Electrons at fillings 1/4, 3/8 and 4/7 of the n = 1 Landau level, in an inversion layer

Spin-polarized electrons on the infinite plane are confined to the n = 1 Landau level, with ν particles per flux quantum. Lengths are in magnetic lengths ℓ, and energies in e²/ℓ. The Coulomb law is averaged over a frozen Fang–Howard profile of density ∝ z² exp(−z/0.8). The pair potential v(r) has the transform v̂(k) = (2π/k)(8 + 7.2k + 1.92k²)/(8(1 + 0.8k)³). The level's form factor is F = 1 − (1/2)x, with x = k². We bound ε, the least interaction energy per particle less the uniform mean field, in this projected model.

Bounds are rounded outwards: lower ones and their terms down, and upper ones (the trial states' energies) up. Gaps and percentages come from the printed numbers.

The guiding centres Rⱼ have a structure factor s = ⟨|Σⱼ exp(ik·Rⱼ)|²⟩/N ≥ 0, averaged over angles and without the mean density's peak. Write x = k² and [f] = ∫s f exp(−x/2) dx. A particle has on average aₘ = 2ν − 2(−1)ᵐ + [Lₘ] ≥ 0 partners of relative angular momentum m, with Laguerre's Lₘ(x). The statistics make aₘ = 0 for even m. Pairs of holes can't be negative in number either, so aₘ ≥ 8 − 4/ν for odd m. With U = (1 − (1/2)x)² v̂/(4π), ε = ε₀ + [U]/2, where ε₀ = −½∫U exp(−x/2) dx = −0.24003, rounded down. Since s ≥ 0, any W ≤ U has [W] ≤ [U]. A certificate is a W whose moment the constraints bound from below. Interval arithmetic proves each inequality for all x > 0.

Those are the pair constraints. For three-fermion operators O, ⟨O†O + OO†⟩ ≥ 0 gives matrix conditions on the same unknowns. T2 is for a pair with odd m and a hole with angular momentum j about it, up to some m + j. Its diagonal is aₘ/4 + [ψ] ≥ 1, where ψ = 2(i!/(i + l)!) xˡ Lᵢ⁽ˡ⁾(x)² exp(−x/2), i = min(m, j) and l = |m − j|. T1 is for three particles, up to some total angular momentum, and starts with 3a₁ + a₃ ≥ 16 − 16/(3ν).

ν = 1/4. Use T2 for m = 1 and j = 2, with ψ = x(2 − x)² exp(−x/2).
W = 0.0158L₀ + 0.00285L₁ + 0.0125L₂ + 0.0015L₃ + 0.0114ψ = 0.03265 − 0.03235x + 0.017x²/2 − 0.0015x³/6 + 0.0114ψ ≤ U

x | 0.5 | 1 | 1.9 | 4 | 7.4 | 12.2
U | 0.1820 | 0.0459 | 0.0003 | 0.0535 | 0.2185 | 0.4820
W | 0.0286 | 0.0155 | 0.0002 | 0.0479 | 0.2182 | 0.4816

So [W] = 0.0593 − 0.0653ν + 0.0015a₃ + 0.0114(a₁/4 + [ψ] − 1), and ε ≥ −0.24003 + 0.02148 = −0.21855.

ν = 3/8. Use T2 for m = 1 and j = 2, with ψ = x(2 − x)² exp(−x/2). The optimum with pair constraints alone violates it, with a₁/4 + [ψ] = 0.735.
W = 0.01569L₀ + 0.0030225L₁ + 0.01227L₂ + 0.00141L₃ + 0.01209ψ = 0.0323925 − 0.0317925x + 0.0165x²/2 − 0.00141x³/6 + 0.01209ψ ≤ U

x | 0.5 | 1 | 1.9 | 4 | 6.9 | 10 | 13.4
U | 0.1820 | 0.0459 | 0.0003 | 0.0535 | 0.1923 | 0.3593 | 0.5497
W | 0.0291 | 0.0159 | 0.0002 | 0.0484 | 0.1922 | 0.3566 | 0.5482

So [W] = 0.059145 − 0.064785ν + 0.00141a₃ + 0.01209(a₁/4 + [ψ] − 1), and ε ≥ −0.24003 + 0.01742 = −0.22261.

ν = 4/7. Use T2 for m = 1 and j = 2, with ψ = x(2 − x)² exp(−x/2). The optimum with pair constraints alone violates it, with a₁/4 + [ψ] = 0.772.
W = 0.0196L₀ + 0.0067L₁ + 0.0131L₂ + 0.0016L₃ + 0.0136ψ = 0.041 − 0.0377x + 0.0179x²/2 − 0.0016x³/6 + 0.0136ψ ≤ U

x | 0.5 | 1 | 1.8 | 4 | 7.1 | 10 | 13.5
U | 0.1820 | 0.0459 | 0.0011 | 0.0535 | 0.2027 | 0.3593 | 0.5554
W | 0.0363 | 0.0202 | 0.0010 | 0.0458 | 0.2012 | 0.3510 | 0.5355

So [W] ≥ 0.02337 + 0.0005(a₃ − 1) + 0.0136(a₁/4 + [ψ] − 1) + 0.0011(3a₁ + a₃ − 20/3), and ε ≥ −0.24003 + 0.01168 = −0.22835.

Upper bounds come from Hartree–Fock states. Uniform occupation gives νε₀, and each density wave adds its direct energy less its exchange.

State | ν = 1/4 | ν = 3/8 | ν = 4/7
uniform occupation | −0.0600 | −0.0900 | −0.1371
stripes | −0.1824 (period 5.4) | −0.1970 (period 5.2) | −0.2112 (period 5.2)
triangular Wigner crystal | −0.2005 | −0.2033 | −0.2134 (of holes)
triangular crystal of 2-particle bubbles | −0.1852 | −0.2042 | −0.2156 (of holes)
triangular crystal of 3-particle bubbles | −0.1545 | −0.1929 | −0.2108 (of holes)

Optimized lower bounds follow, first from the pair constraints up to a given m, and last with one group of them left out.

Constraints | ν = 1/4 | ν = 3/8 | ν = 4/7 | Time
s ≥ 0 alone | −0.2401 | −0.2401 | −0.2401 | –
m ≤ 1 | −0.2401 | −0.2401 | −0.2401 | 0.04 s
m ≤ 3 | −0.2192 | −0.2242 | −0.2296 | 0.05 s
m ≤ 5 | −0.2171 | −0.2239 | −0.2295 | 0.07 s
m ≤ 7 | −0.2171 | −0.2237 | −0.2294 | 0.07 s
m ≤ 11 | −0.2168 | −0.2236 | −0.2294 | 0.1 s
m ≤ 15 | −0.2166 | −0.2236 | −0.2294 | 0.1 s
m ≤ 19 | −0.2166 | −0.2236 | −0.2294 | 0.2 s
pairs and T1 to 15 | −0.2166 | −0.2233 | −0.2279 | 0.3 s
pairs and T2 to 4 | −0.2166 | −0.2226 | −0.2281 | 0.2 s
pairs and T2 to 10 | −0.2157 | −0.2199 | −0.2262 | 0.6 s
pairs and T1 to 15 and T2 to 16 | −0.2133 | −0.2179 | −0.2249 | 1.9 s
m ≤ 19 without the statistics' zeros | −0.2168 | −0.2237 | −0.2295 | –
m ≤ 19 without aₘ ≥ 0 | −0.2229 | −0.2257 | −0.2294 | –
m ≤ 19 without hole pairs | – | – | −0.2302 | –

With gaps relative to the best trial state's gain over uniform occupation:
At ν = 1/4, −0.2133 ≤ ε ≤ −0.2005 (9.1%); T1 and T2 close 20% of the gap that pairs leave.
At ν = 3/8, −0.2179 ≤ ε ≤ −0.2042 (12%); T1 and T2 close 29% of the gap that pairs leave.
At ν = 4/7, −0.2249 ≤ ε ≤ −0.2156 (12%); T1 and T2 close 33% of the gap that pairs leave.

The first amplitudes at the relaxations' optima are uncertified, and 0 means under 0.0005.

m | 1 | 3 | 5 | 7
pseudopotential Vₘ | 0.329 | 0.261 | 0.210 | 0.180
ν = 1/4: aₘ with pair constraints | 0 | 0 | 0.60 | 5.27
with T1 and T2 | 0 | 0 | 2.36 | 0.90
in the best trial state | 0.06 | 0.54 | 1.42 | 1.78
ν = 3/8: aₘ with pair constraints | 0.46 | 0 | 4.90 | 2.04
with T1 and T2 | 0.74 | 0.46 | 2.77 | 1.51
in the best trial state | 1.09 | 0.67 | 1.47 | 1.92
ν = 4/7: aₘ with pair constraints | 1.66 | 1.00 | 4.82 | 2.43
with T1 and T2 | 1.77 | 1.57 | 3.15 | 2.27
in the best trial state | 1.91 | 1.82 | 2.41 | 2.66